The quadrupole moment Θ_xx of 4-thiouracil from energy bounds alone

4-Thiouracil, C₄H₄N₂OS, is the planar ring NH–C(O)–NH–C(S)–CH–CH, numbered 1 to 6 in that order, with O7 on C2 and S8 on C4. The ring atoms lie on a circle in the yz plane, with z pointing from its centre to N1 and numbers increasing from +z towards +y, and outside bonds are radial. It has N1–C2 = 1.39, C2–N3 = 1.39, N3–C4 = 1.38, C4–C5 = 1.45, C5–C6 = 1.36, C6–N1 = 1.37, C2–O7 = 1.22, C4–S8 = 1.66, N–H = 1.01 and C–H = 1.09 Å. Ĥ is the Coulomb Hamiltonian of 10 π electrons (56 more are frozen) in 8 orbitals: π₁² π₂² π₃² π₄² π₅² of Hartree–Fock (RHF) in cc-pVDZ, and the 3 virtual π combinations closest to the STO-3G space. Its rounded integrals define a finite-basis problem, not the continuum one. Energies are in mEh, with totals counted from E(RHF) = −735.142 Eh. The Fock levels are π₁ −666 (28% on C2), π₂ −538 (37% each on N1 and N3), π₃ −516 (40% on O7), π₄ −391, π₅ −322 (58% on S8), π₆ 137 (35% on C4), π₇ 228 (44% on C2) and π₈ 359 (23% on C5). Percentages are uncertified weights of orbitals on atoms and, below, of vectors in excitations i → a of the RHF determinant (only the largest are listed).

ψ is the lowest of 1176 ¹A′ states (in Cs), and A is the quadrupole moment Θ_xx, ½Σq(3x² − r²) over all charges q, about the centre of nuclear charge (in ea₀²). Operators are projected on these states. Enclose ⟨A⟩ in ψ from the concavity of the lowest energy of Ĥ + λA, using a sharp floor under the second level and these trial states, found anew at each λ in fixed orbitals: Ritz vectors in the Hartree–Fock determinant's Krylov spaces. Bounds are rounded outwards. Widths are taken from the printed bounds; other table entries, intermediate steps and diagnostics use unrounded values.

As exceptions, the worked example's bounds on ⟨A⟩, its δ, each λ* and ratios quoted in the text come from the printed numbers. The Ritz bound U is rounded up, and Temple's L down.

Shell by shell, RHF gives −51.244 (nuclei and frozen electrons) + 2×3.922 (π₁) + 2×3.121 (π₂) + 2×6.621 (π₃) + 2×5.428 (π₄) + 2×6.604 (π₅) ≈ 0.15. A's spectrum lies between A₋ = −26.3 and A₊ = 21.3. With ψ as a trial state, the lowest ¹A′ level of Ĥ + λ(A − 0.1) obeys E₀(λ) ≤ E₀(0) + λ(⟨A⟩ − 0.1). So ⟨A⟩ is enclosed by a Ritz bound U ≥ E₀(0) and Temple's L = E − σ²/(β − E) ≤ E₀(±λ), where E and σ are a trial state's mean energy and spread. β is the second level (at λ = 0, 79% π₅ → π₆) rounded down, and is proved by an untimed Cholesky factorization after lifting the lowest state. λ is in mEh per ea₀².

Krylov 4 (4 functions) has U = −58.79. At λ = 5, L = −64.526 − 33.976²/(187 + 64.526) ≈ −69.12, so ⟨A⟩ ≥ 0.1 + (−69.12 + 58.79)/5 ≈ −2.0. At λ = −5, L = −58.280 − 22.901²/(191 + 58.280) ≈ −60.39, so ⟨A⟩ ≤ 0.1 + (−58.79 + 60.39)/5 ≈ 0.5.
λ | E | σ | β | L | ⟨A⟩
−20 | −86.43 | 44.7 | 176 | −94.05 | ≤ 1.9
−10 | −62.80 | 26.3 | 188 | −65.55 | ≤ 0.8
−5 | −58.28 | 22.9 | 191 | −60.39 | ≤ 0.5
−2 | −57.97 | 24.2 | 191 | −60.34 | ≤ 0.9
−1 | −58.28 | 25.2 | 191 | −60.83 | ≤ 2.2
0 | −58.79 | 26.4 | 190 | −61.59 | –
1 | −59.51 | 27.7 | 190 | −62.59 | ≥ −3.7
2 | −60.45 | 29.1 | 190 | −63.84 | ≥ −2.5
5 | −64.53 | 34.0 | 187 | −69.12 | ≥ −2.0
10 | −75.58 | 42.4 | 180 | −82.62 | ≥ −2.3
20 | −113.21 | 58.2 | 149 | −126.13 | ≥ −3.3

Summed over excited states, the uncertified curvature −E₀″(0) is χ = 2×2.21²/251 (79% π₅ → π₆) + 2×1.72²/374 (58% π₄ → π₇) + 2×3.38²/428 (50% π₂ → π₆) + 2×2.53²/495 (39% π₃ → π₇) + … ≈ 0.221. If the uncertainty δ = U − L(0) = 2.80 and χ stayed constant, ±λ would give a width of 2δ/λ + χλ, which is least, 2.2, at λ* = √(5.60/0.221) ≈ 5.0. Of the actual 2.5, rounding aside, about 46% comes from curvature, 41% from the errors of L and the rest from the error of U. Upper bounds E cannot replace L: doing so at λ = ±0.5 would claim [−0.571, −0.466], and miss the true −0.601.

For each trial space, trying round λ in a range set by λ*, the excitation gap and A's spread, and with the width in units of 0.748, the distance from RHF's 0.147 to the uncertified true −0.601:
trial | dimension | ms each | δ | λ* | best λ tried | lower | upper | width
RHF | 1 | <0.1 | 280 | 50 | ±20 | −26 | A₊ | 63
Krylov 2 | 2 | 4 | 32 | 17 | ±10 | −7 | 4 | 15
Krylov 4 | 4 | 7 | 2.8 | 5.0 | ±5 | −2.0 | 0.5 | 3.3
Krylov 6 | 6 | 12 | 0.56 | 2.3 | ±2 | −1.2 | −0.1 | 1.5
Krylov 8 | 8 | 16 | 0.10 | 0.95 | ±1 | −0.83 | −0.39 | 0.59
Krylov 12 | 12 | 23 | 0.0018 | 0.13 | ±0.1 | −0.631 | −0.571 | 0.080

From Krylov 4 to Krylov 12, δ shrinks 1600-fold and the width 42-fold. The RHF value, 0.1475, is first excluded by Krylov 6, and Krylov 12 proves that correlation in this space lowers ⟨A⟩ by 0.718 to 0.779 ea₀². ⟨A⟩ is negative, as Krylov 6 is the first to prove; RHF has it wrong. Of the uncertified shift, −0.748, changes of occupation (chiefly π₃ −0.035, π₄ −0.036, π₅ −0.044, π₆ +0.061 and π₇ +0.049) supply −0.126. The other −0.622 is off-diagonal, A_pq times the density matrix, with its largest terms from π₅–π₆ (2×1.87×(−0.0599) ≈ −0.22), π₃–π₇ (2×2.58×(−0.0384) ≈ −0.20) and π₁–π₇ (2×1.50×(−0.0245) ≈ −0.074).